Gap of a valence-bond solid of spins 2 and 1

An infinite chain repeats the sites A, B, C, D, of spins 2, 1, 1, 2. H = Σhᵢ has P(3) on AB, P(2) on BC, P(3) on CD and P(2) + P(3) + P(4) on DA, where P(J) projects two neighbours on total spin J. Bound the bulk gap Δ.

All bounds are rounded outwards (lower ones down, upper ones up). The percentage width comes from the printed bounds, as does the percentage after “at least”, which is rounded down.

The ground state Ω has n = 1, 1, 1, 3 spin-½ singlets on AB, BC, CD, DA, which caps J at 2, 1, 2, 1, and is unique by the AKLT argument. With x = Sᵢ·Sᵢ₊₁:
AB, CD: J = 1, 2, 3 has x = −3, −1, 2, so h = (x + 3)(x + 1)/15
BC: J = 0, 1, 2 has x = −2, −1, 1, so h = (x + 2)(x + 1)/6
DA: J = 0, 1, 2, 3, 4 has x = −6, −5, −3, 0, 4, so h = (x + 6)(x + 5)(x − 2)(x − 3)/180

Upper bounds. The single mode ΣuᵢSᵢᶻΩ is orthogonal to Ω. Sᵢᶻ raises a bond's total spin J by at most 1, so the bond costs K|uᵢ − uᵢ₊₁|², with K the product of the top J's probability, the mean squared matrix element and the first penalty. Correlations are ⟨SᵢᶻSⱼᶻ⟩ = (Sᵢ+1)(Sⱼ+1)/3 times −n/(n+2) for each bond between.
bond | J: probability | squared element | K | −n/(n+2)
AB | 1: 1/2, 2: 1/2 | 2 → 3: 14/45 | 7/45 | −1/3
BC | 0: 1/3, 1: 2/3 | 1 → 2: 5/18 | 5/27 | −1/3
CD | 1: 1/2, 2: 1/2 | 2 → 3: 14/45 | 7/45 | −1/3
DA | 0: 2/5, 1: 3/5 | 1 → 2: 7/6 | 7/10 | −3/5
For uᵢ = (−1)ⁱ a cell has energy 646/135 and squared norm 182/11, so Δ ≤ 0.290. Multiplying uᵢ by 2, 3, 3, 2 on A, B, C, D changes these to 1154/45 and 996/11, so Δ ≤ 0.284. Optimizing a plane wave that alters Ω's matrix-product tensors on 1, 2, 3, 4 sites (14, 48, 152, 698 parameters, 3 s) gives Δ ≤ 0.273, 0.2466, 0.2454, 0.24524 at a phase per cell of 0. On 3 sites, waves with Sᶻ = 0, 1, 2 give 0.2454, 0.2454, 0.610.

On three sites the penalized spins of the two bonds overlap by 6j symbols. The lowest sectors of h₁ + h₂ with several states in which both bonds can be penalized:
sites | total spin | bond spins | overlaps | least nonzero level
ABC | 2 | 3 × 2 | [[1/√15]] | 15E² − 30E + 14 = 0, E = (15 − √15)/15
ABC | 3 | 3 × 2 | [[√3/3]] | 3E² − 6E + 2 = 0, E = (3 − √3)/3
CDA | 1 | 3 × 2 | [[1/√15]] | 15E² − 30E + 14 = 0, E = (15 − √15)/15
CDA | 2 | 3 × 2,3 | [[√10/5,1/5]] | (E − 1)(25E² − 50E + 14) = 0, E = (5 − √11)/5
CDA | 3 | 3 × 2,3,4 | [[2√210/35,√30/10,1/√70]] | 1
CDA | 4 | 3 × 3,4 | [[√30/6,√6/6]] | 1
BCD has the same least levels as ABC.
DAB has the same least levels as CDA.
Over all sectors, listed or not, the nonzero levels are at least 0.4226 on ABC and BCD; 0.3366 on CDA and DAB. As H² ≥ Σ(hᵢ + hᵢ₊₁)² − Σhᵢ², and h² is at most its largest weight times h, H² ≥ γH holds with γ, set by DA, equal to 0.3366 + 0.3366 − 1, which is not positive.

Lower bounds. Let εₘ be the least nonzero level of m consecutive terms with open ends. Terms more than 1 apart commute, so their products are ≥ 0, and ‖h‖ ≤ 1. Squaring the block and adding its translates, as Knabe did, then gives Δ ≥ (mεₘ − 1)/(m − 1). Gosset and Mozgunov's weights j(m + 1 − j) on the terms give (28/27)(ε₆ − 3/28) at m = 6. More flexibly, a semidefinite program makes Σᵢⱼhᵢhⱼ/(m − |i − j|) − γΣhᵢ/m + Y⊗1 − 1⊗Y ≥ 0 on the block, where Y acts on the excited states of m − 1 terms, within each total spin. Over all translates Y cancels and only distant products are missing, so H² ≥ γH and Δ ≥ γ.
m | largest matrix | εₘ ≥ | its total spin and sites | Knabe | Gosset–Mozgunov | unknowns in Y | γ | seconds
2 | 3 | 0.3366 | 2, CDA | none | none | 6 | fails (≈ −0.24) | 0.04
3 | 9 | 0.2862 | 2, CDAB | none | none | 56 | 0.175 | 0.2
4 | 33 | 0.2783 | 2, BCDAB | 0.0377 | 0.0932 | 515 | 0.2407 | 0.6
5 | 135 | 0.2765 | 3, ABCDAB | 0.0956 | 0.146 | 6024 | 0.24435 | 38
6 | 382 | 0.2709 | 2, CDABCDA | 0.125 | 0.169 | – | not run | 1

What mattered at m = 4. Each version of that inequality is limited by a worst block state (uncertified), whose products at distance 0, 1, … add up to about the best γ, in units of its energy. With Y = 0 it has 15, 35, 35, 15% of its energy on successive terms (averaged over degenerate states), whereas Y forces equal shares, on average over where the block starts.
version | % of its energy in the leading parts of h | products by distance | γ
Y = 0 | DA(2): 42, AB(3): 24, CD(3): 24, BC(2): 8, the rest: 2 | 1.0000, −1.0196, 0.0997, 0.0012 | 0.0813
no products beyond distance 1 | DA(2): 31, AB(3): 25, CD(3): 25, BC(2): 17, the rest: 2 | 1.0000, −0.9676 | 0.0323
full | DA(2): 33, AB(3): 25, CD(3): 25, BC(2): 16, the rest: 1 | 1.000, −0.853, 0.091, 0.002 | 0.2407

So 0.24435 ≤ Δ ≤ 0.24524, a width of 0.36% of the upper bound. The bound from the best explicit u above is too high by at least 15%.